The lowest energy per electron in the attractive Hubbard model on a chain with pentagons, hexagons and four sites per cell

Spin-½ electrons move on an infinite one-dimensional lattice with sites A, B, C and D in each cell. Each cell's bonds, with the far end's cell offset in brackets, are of five types:
  α: A–B
  β: B–D, C–B(1)
  γ: C–D
  δ: A–A(1)
  ζ: D–C(1)
Each site has three bonds.

  H = −Σ_bonds t T_ij + Σ_sites U d_i,

with T_ij = Σ_σ (c†_iσ c_jσ + h.c.), n_i = n_i↑ + n_i↓ and d_i = n_i↑ n_i↓. Here t = 1 and U = −2. What is the least x = x_c for which H + xN ≥ 0 at every electron number N? Then −x_c is the infimum of the energy per electron.

Bounds are rounded outwards (lower ones down, upper ones up), and Lanczos's values of Δ up. Percentages come from the printed bounds.

A lower bound on x_c. A pair of energy Δ shows that x_c ≥ −Δ/2. At wave number k the one-electron levels solve ε⁴ + (2 cos k)ε³ − (5 + 2 cos k)ε² − (2 + 6 cos k)ε + 4 + 4 cos k + 2 cos 2k + 2 cos 3k = 0. Apply c†_A↑ c†_A↓ + c†_B↑ c†_B↓ + c†_C↑ c†_C↓ + c†_D↑ c†_D↓, summed over the cells R with phase exp(ikR) at k = 0, to the empty lattice. Lanczos's recursion from this state has the diagonal elements −2, 0, −5/6, −2429/2010, ≈−0.43278 and squared couplings 12, 8, 335/36, ≈4.5475. Numbers marked ≈ are rounded from exact fractions, which the later steps use. Two vectors give Δ = −1 − √(1 + 12) ≤ −4.6055, and further ones −5.3513, −5.8251 and −5.9518.
A larger basis has every configuration, up to translation, that H reaches in a few steps from a pair within one site. With 150 of them, the lowest Δ is about −6.063 at k = 0, −5.988 at π/6, −5.773 at π/3, −5.437 at π/2, −5.015 at 2π/3, −4.863 at 5π/6 and −4.904 at π. At k = 0 the proved bounds are:
steps | configurations | x_c is at least
1 | 16 | 2.3027
2 | 40 | 2.7092
3 | 72 | 2.9414
4 | 98 | 2.9960
6 | 150 | 3.0313
9 | 240 | 3.0453
12 | 336 | 3.0476
One electron at k = 0 has energy at most −3.0000, so x_c ≥ 3, which is no better.

An upper bound. Spread the terms of one cell of H + xN over equivalent places in a cluster operator h, or in several (I, II, …). The whole is then a positive sum of symmetric copies of these, so if the empty state is lowest in each, it is an exact ground state. The table has the least x for which this was proved, with each type of term's total shared equally and with the shares optimized. In equal sharing, each of several clusters counts once for every symmetric copy that it has per cell. The equivalent sites are C ~ D. Sites are named by position, so B1 is site B of cell 1.
row | sites | bonds | equal weights | optimized | excess over 3.0476 | seconds
(a) | B0 C0 D0; A0 B0 A1; C0 D0 C1 | 1β 1γ; 1α 1δ; 1γ 1ζ | 5.142 | 3.387 | 11% | 0.1
(b) | A0 B0 C0 D0; C0 D0 B1 C1; A0 B0 D0 A1 | 1α 1β 1γ; 1β 1γ 1ζ; 1α 1β 1δ | 3.913 | 3.315 | 8.8% | 0.2
(c) | B0 C0 D0 C1; A0 A1 B1 A2 | 1β 1γ 1ζ; 1α 2δ | 4.098 | 3.306 | 8.5% | <0.1
(d) | C0 D0 A1 B1 C1; A0 B0 C0 D0 A1 | 1α 1β 1γ 1ζ; 1α 1β 1γ 1δ | 3.837 | 3.271 | 7.3% | 0.2
(e) | A0 B0 C0 D0 C1; A0 C0 A1 B1 D1 | 1α 1β 1γ 1ζ; 1α 2β 1δ | 4.254 | 3.261 | 7.0% | 0.2
(f) | A0 C0 D0 A1 B1 C1 | 1α 1β 1γ 1δ 1ζ | 3.656 | 3.248 | 6.6% | 0.2
(g) | A0 B0 C0 D0 A1 C1 | 1α 1β 1γ 1δ 1ζ | 3.849 | 3.235 | 6.1% | 0.2
(h) | A0 B0 C0 D0 A1 B1 C1 | 2α 2β 1γ 1δ 1ζ | 3.422 | 3.210 | 5.3% | 0.8
(i) | C0 A1 B1 C1 D1 A2 C2 | 1α 2β 1γ 1δ 1ζ | 3.708 | 3.208 | 5.3% | 0.8

Row (a), with sites numbered from 1 as listed, has bonds β 13, γ 23 in I, α 12, δ 13 in II and γ 12, ζ 23 in III. At x = 3.39, take
  h on I = −2 T_13 − 0.718 T_23 − 1.328 d_1 + 0.296 d_2 − 2.588 d_3 + 2.257 n_1 + 0.416 n_2 + 3.466 n_3.
  h on II = −T_12 − T_13 − 1.744 d_1 − 0.256 d_3 − 0.672 d_2 + 2.446 n_1 + 0.944 n_3 + 1.133 n_2.
  h on III = −0.282 T_12 − T_23 + 0.237 d_1 − 1.18 d_2 − 0.765 d_3 + 0.106 n_1 + 1.611 n_2 + 1.181 n_3.
With 1, 2, … electrons the lowest levels are all positive: about 0.08, 0.003, 0.71, 1.51, 5.64, 8.66 on I; 0.16, 0.003, 0.89, 1.55, 4.32, 6.37 on II; 0.002, 0.003, 0.25, 0.62, 2.63, 4.09 on III. So x_c ≤ 3.39. The table's 3.387 has a separate certificate, not shown, with less rounded coefficients.

Row (c) has bonds β 13, γ 23, ζ 34 in I and α 23, δ 12 24 in II. At x = 3.31, take
  h on I = −2 T_13 − T_23 − T_34 − 1.333 d_1 − 0.346 d_2 − 3.308 d_3 − 0.346 d_4 + 2.207 n_1 + 0.93 n_2 + 4.76 n_3 + 0.93 n_4.
  h on II = −T_23 − (T_12 + T_24)/2 − 0.346(d_1 + d_4)/2 − 1.654 d_2 − 0.667 d_3 + 0.93(n_1 + n_4)/2 + 2.38 n_2 + 1.103 n_3.
The levels are all positive: about 0.17, 0.006, 0.85, 1.51, 2.74, 3.55, 8.73, 12.32 on I; 0.08, 0.003, 0.42, 0.75, 1.37, 1.77, 4.36, 6.16 on II. So x_c ≤ 3.31. The table's 3.306 has a separate certificate.

Row (e) has bonds α 12, β 24, γ 34, ζ 45 in I and α 34, β 24 45, δ 13 in II. At x = 3.27, take
  h on I = −0.154 T_12 − 1.176 T_24 − T_34 − T_45 + 0.137 d_1 − 0.788 d_2 − 0.553 d_3 − 2.672 d_4 − 0.553 d_5 + 0.041 n_1 + 1.409 n_2 + 1.032 n_3 + 3.73 n_4 + 1.032 n_5.
  h on II = −0.846 T_34 − 0.824(T_24 + T_45)/2 − T_13 − 0.481 d_1 − 1.656 d_3 − 1.212 d_4 − 0.222(d_2 + d_5)/2 + 1.033 n_1 + 2.196 n_3 + 1.861 n_4 + 0.746(n_2 + n_5)/2.
The levels are all positive: about 0.003, 0.008, 0.08, 0.25, 1.12, 1.71, 2.78, 3.45, 7.40, 10.06 on I; 0.07, 0.008, 0.31, 0.50, 0.84, 1.11, 2.54, 3.62, 6.17, 8.10 on II. So x_c ≤ 3.27. The table's 3.261 has a separate certificate.

Row (g) has bonds α 12, β 24, γ 34, δ 15, ζ 46. At x = 3.24, take
  h = −T_12 − 2 T_24 − T_34 − T_15 − T_46 − 1.752 d_1 − 0.248 d_5 − 2 d_2 − 0.411 d_3 − 3.179 d_4 − 0.41 d_6 + 2.313 n_1 + 0.927 n_5 + 3.24 n_2 + 0.954 n_3 + 4.572 n_4 + 0.954 n_6.
The levels are all positive: about 0.14, 0.007, 0.33, 0.49, 1.32, 1.93, 3.37, 4.46, 7.00, 8.96, 14.11, 17.92. So x_c ≤ 3.24. The table's 3.235 has a separate certificate.

Row (i) is best, and equal weights reach only 3.422. Result: 3.0476 ≤ x_c ≤ 3.208. So no larger complex can lie more than 0.1604 per electron below the best of the trial states. The upper bound comes from row (i), by a separate certificate that is not shown.